Certified correlations of a spin-(½, 1) Heisenberg strip with two sites and one square per cell

Each cell n ∈ ℤ has spins aₙ and bₙ of lengths ½ and 1 (ħ = 1), and

H = Σₙ [aₙ·bₙ + bₙ·aₙ₊₂ + aₙ·aₙ₊₁].

Bound the mean of O = bₙ·bₙ₊₁, averaged over n, in every ground state, and then other correlations.

Bounds are rounded outwards (lower ones down, upper ones up). Widths come from the printed bounds.

The spectrum of O runs from −2 to 1. A matrix-product state of bond dimension χ = 48 has energy at most U = −1.6371 per cell. A ground state of H is a trial state for H + tΣₙO, so if that operator's energy is at least L(t), then t⟨O⟩ ≥ L(t) − U.

For t = 1, that operator is the sum of the translates of

K = 0.5 a₂·b₂ + 0.5 a₃·b₃ + 0.5 b₁·a₃ + 0.5 b₂·a₄ + 0.5 a₂·a₃ + 0.5 a₃·a₄ + 0.5 b₁·b₂ + 0.5 b₂·b₃.

The lowest sectors of K begin at −2.25 for total spin ½, −3 for 3/2 and −1.75 for 5/2. So ⟨O⟩ ≥ (−3 + 1.6371)/1 ≥ −1.363.

For t = −0.25, take

K = 0.2 a₂·b₂ + 0.8 a₃·b₃ + 0.8 b₁·a₃ + 0.2 b₂·a₄ + 0.5 a₂·a₃ + 0.5 a₃·a₄ − 0.125 b₁·b₂ − 0.125 b₂·b₃.

The lowest sectors of K begin at −1.636 for total spin 3/2, −1.650 for 5/2 and −1.456 for 7/2. So ⟨O⟩ ≤ (−1.650 + 1.6371)/(−0.25) ≤ 0.052.

Averaged over translations, any state's density matrix on the consecutive sites a₁, b₁, a₂, b₂, a₃, b₃, a₄, b₄, a₅ (written a₁…a₅) has equal marginals on its first and last seven spins. Minimizing the energy over all such matrices, at round values of t picked with hindsight from the optimization below, gives:

t | L(t) | ⟨O⟩
−0.2 | −1.5684 | ≤ −0.343
−0.1 | −1.5746 | ≤ −0.625
−0.05 | −1.6281 | ≤ −0.180
0.5 | −2.287 | ≥ −1.300
1 | −2.927 | ≥ −1.290
2 | −4.258 | ≥ −1.311

With t optimized for each side, and shown rounded, the interval closes as follows. Each row rests on separate certificates, which are not printed. Widths are fractions of the operator's spectral range.

best cluster tried of each length, by L(0) | L(0) | best t (lower, upper) | ⟨O⟩ | width | time
b₁…a₃ | −2.165 | 3.5, −1.65 | −1.890 to 0.895 | 93% | 0.09 s
b₁…b₃ | −1.75001 | 10.2, −0.11 | −1.464 to −0.256 | 40% | 0.1 s
b₁…a₄ | −1.699 | 1.525, −0.0963 | −1.357 to −0.585 | 26% | 0.1 s
a₁…a₄ | −1.699 | 1.525, −0.0986 | −1.357 to −0.602 | 25% | 0.2 s
a₁…b₄ | −1.699 | 1.525, −0.1049 | −1.357 to −0.618 | 25% | 0.8 s
a₁…a₅ | −1.684 | 0.837, −0.1014 | −1.288 to −0.628 | 22% | 4 s

Without any U, a₁…a₅ allows −1.501 to 1; with U = −1.24999 (χ = 1), −1.443 to 0.871; with U = −1.464 (χ = 2), −1.390 to 0.445; with U = −1.623 (χ = 4), −1.304 to −0.489; with U = −1.6317 (χ = 8), −1.295 to −0.575.

The same method bounds other means. The last two columns, from the density matrix that gives L(0) and from the trial state, are uncertified.

operator | spectral range | proved on a₁…a₅ | width | at L(0) | trial state
aₙ·bₙ | 1.5 | −0.835 to −0.561 | 18% | −0.713 | −0.694
aₙ·aₙ₊₁ | 1 | −0.346 to −0.145 | 20% | −0.258 | −0.249
bₙ·aₙ₊₁ | 1.5 | 0.297 to 0.5 | 14% | 0.453 | 0.442
bₙ·bₙ₊₁ | 3 | −1.288 to −0.628 | 22% | −1.129 | −1.026
aₙ·bₙ₊₁ | 1.5 | 0.296 to 0.498 | 13% | 0.450 | 0.400
aₙ·aₙ₊₂ | 1 | 0.165 to 0.25 | 8.5% | 0.238 | 0.198
bₙ·bₙ₊₂ | 3 | 0.817 to 1 | 6.1% | 0.997 | 0.896
aₙ·bₙ₊₂ | 1.5 | −0.803 to −0.274 | 35% | −0.653 | −0.360
aₙ·aₙ₊₃ | 1 | −0.313 to −0.069 | 24% | −0.192 | −0.155

These averages over n have consequences. The spins aₙ and bₙ are entangled for at least some n, as −0.561 < −0.5, the limit for separable states.